Is there a complete gap above band 4 of a simple cubic lattice with space group Pn3̄?

An atom in the infinite continuum has H = −∇² + V with

V = −10 cos x cos y cos z + 1.5 [cos(3x + y) − cos(3x − y) + cyclic].

Lengths are in units of a/2π and energies of (2πħ/a)²/2m, for a cube of side a. Reciprocal vectors G = (h, j, l) have integer entries, and |G|² = h² + j² + l². Bound Δ = min E₅(k) − max E₄(k), over the whole Brillouin zone of the primitive cell. “+ cyclic” adds the two images, under x → y → z → x, of all the terms before it in its sum.

Bounds are rounded outwards (lower ones down, upper ones up), and squared distances are rounded up. Percentages and bounds on Δ come from the printed numbers, unless marked “before rounding” or “by slope”.

Term by term V ≥ −(10×1 + 1.5×6) = −19, and subdividing the cell proves V ≥ v = −11.2. Treated as separate oscillators (uncertified), the wells give no gap above band 4, to the digits shown.

well at (in units of π) | per primitive cell | V | curvatures κ | quanta √(2κ) | lowest level
(0.14, 0.14, 0.14) | 8 | −11.1 | 12.9, 23.5, 23.5 | 5.08, 6.86, 6.86 | −1.7
(0.20, 1/2, 3/2) | 12 | −7.6 | 14.3, 27.7, 34.2 | 5.35, 7.44, 8.27 | 2.9
(0.26, 0.26, 0.74) | 8 | −1.0 | 2.78, 2.78, 27.6 | 2.36, 2.36, 7.43 | 5.1

Symmetry and time reversal leave 1/24 of the zone, a polyhedron with corners Γ = (0, 0, 0), X = (1/2, 0, 0), M = (1/2, 1/2, 0), M′ = (1/2, 0, 1/2) and R = (1/2, 1/2, 1/2), where |k|² ≤ 3/4. Plane waves up to a cutoff give upper bounds. On the rest H(k) ≥ d(G) = (|G| − |k|max)² − 11.2. If every d exceeds −1.7, subtracting Σ V|G⟩⟨G|V/(d + 1.7) over them (Schur) gives a lower matrix, whose levels below −1.7 are lower bounds at every k. Where a coarse search puts the edges, the two matrices give:

G² up to | waves | least d | E₄ at R | E₅ at Γ
3 | 27 | (√4 − 0.866)² − 11.2 ≈ −9.9 | ≤ −1.70, no lower bound | ≤ 1.01, no lower bound
6 | 81 | (√8 − 0.866)² − 11.2 ≈ −7.3 | ≤ −3.05, no lower bound | ≤ −0.93, no lower bound
10 | 147 | (√11 − 0.866)² − 11.2 ≈ −5.2 | ≤ −3.69, no lower bound | ≤ −1.59, no lower bound
16 | 257 | (√17 − 0.866)² − 11.2 ≈ −0.6 | [−6.33, −4.06] | [−5.94, −1.86]
22 | 461 | (√24 − 0.866)² − 11.2 ≈ 5.1 | [−4.258, −4.175] | [−2.20, −2.02]

With 461 waves, the symmetry points and corners show that Δ ≤ −2.02 + 4.26 = 2.24:

k | levels for V = 0 | lower bands, roughly | E₄ | E₅
Γ | 0, 1 (×6) | −4.2, −4.2, −4.2 | [−4.26, −4.18] | [−2.20, −2.02]
X | 1/4 (×2), 5/4 (×8) | −4.2, −4.2, −4.2 | [−4.26, −4.17] | [−2.13, −1.95]
M | 1/2 (×4), 3/2 (×8) | −4.2, −4.2, −4.2 | [−4.26, −4.17] | [−2.12, −1.94]
R | 3/4 (×8) | −4.2, −4.2, −4.2 | [−4.26, −4.17] | [−2.18, −2.00]

In between, use that H(k) − |k|² is affine in k. Cut the domain into eight cells and freeze the four lowest states of each centre. Their top Ritz value is at least E₄ and convex in k, so the corners prove E₄ ≤ −4.09:

corners (worst 6 cells) | top Ritz value there
(1/4, 0, 1/4), X, M′, (1/4, 1/4, 1/4) | −4.16, −4.09, −4.10, −4.13
(1/4, 1/4, 0), X, M, (1/4, 1/4, 1/4) | −4.16, −4.09, −4.10, −4.13
(1/4, 1/4, 1/4), (1/2, 1/4, 1/4), M, R | −4.13, −4.16, −4.09, −4.09
(1/4, 1/4, 1/4), (1/2, 1/4, 1/4), M′, R | −4.13, −4.16, −4.09, −4.09
(1/4, 1/4, 1/4), X, M, (1/2, 1/4, 1/4) | −4.13, −4.09, −4.10, −4.16
(1/4, 1/4, 1/4), X, M′, (1/2, 1/4, 1/4) | −4.13, −4.09, −4.09, −4.16

For E₅, cut the domain afresh, and in each cell add to the lower matrix a large multiple of the projector on the centre's four lowest states. That has rank four, so the least eigenvalue μ is still at most E₅. For any point c, μ − |k − c|² is concave in k, so its least value at the corners bounds the whole cell. With rounded entries this gives E₅ ≥ −2.28:

corners (worst 6 cells) | μ there | c | squared distance to c | least difference
Γ, X, (1/4, 0, 1/4), (1/4, 1/4, 1/4) | −2.24, −2.17, −2.17, −2.18 | (0.18, 0.04, 0.04) | 0.04, 0.11, 0.06, 0.10 | −2.28
Γ, X, (1/4, 1/4, 0), (1/4, 1/4, 1/4) | −2.24, −2.17, −2.17, −2.18 | (0.18, 0.04, 0.04) | 0.04, 0.11, 0.06, 0.10 | −2.28
(1/4, 0, 1/4), X, M′, (1/4, 1/4, 1/4) | −2.17, −2.17, −2.15, −2.19 | (0.41, 0.09, 0.23) | 0.04, 0.07, 0.09, 0.06 | −2.25
(1/4, 1/4, 0), X, M, (1/4, 1/4, 1/4) | −2.17, −2.17, −2.15, −2.19 | (0.41, 0.23, 0.09) | 0.04, 0.07, 0.09, 0.06 | −2.25
(1/4, 1/4, 1/4), (1/2, 1/4, 1/4), M, R | −2.18, −2.15, −2.15, −2.20 | (0.43, 0.43, 0.3) | 0.07, 0.04, 0.10, 0.05 | −2.25
(1/4, 1/4, 1/4), (1/2, 1/4, 1/4), M′, R | −2.17, −2.15, −2.15, −2.20 | (0.44, 0.3, 0.44) | 0.08, 0.05, 0.10, 0.05 | −2.25

Conversely, E₄ ≥ −4.258 at R and E₅ ≤ −2.02 at Γ, so Δ ≤ 2.238. The slack is the distance to that, as a share of its size. Now bisect the worst cell repeatedly, each half keeping its parent's bound if that is better. Here the corner values and distances aren't rounded. For comparison, the last column uses only that √(E + 11.2) has slope at most 1 in k, with at least as many cells.

cells | max E₄ ≤ | min E₅ ≥ | Δ ≥ | slack | time | Δ ≥, by slope
2 + 2 | −3.96 | −2.48 | 1.48 | 34% | 0.5 s | −3.26
8 + 8 | −4.09 | −2.27 | 1.82 | 19% | 2.5 s | −1.23

So 1.82 ≤ Δ ≤ 2.238, and the gap is complete. Before rounding, the cutoff's uncertainty in the two levels behind the upper bound makes up 62% of this interval. The cells that could still hold the edges are too spread out to locate them.

The same proof at other depths gives:

V scaled by | max E₄ | min E₅ | Δ
0.25 | [0.34, 0.36] | [0.78, 0.81] | [0.42, 0.47]
0.5 | [−1.01, −0.92] | [0.23, 0.33] | [1.15, 1.34]
0.75 | [−2.52, −2.47] | [−0.74, −0.67] | [1.73, 1.85]
1 | [−4.258, −4.09] | [−2.27, −2.02] | [1.82, 2.238]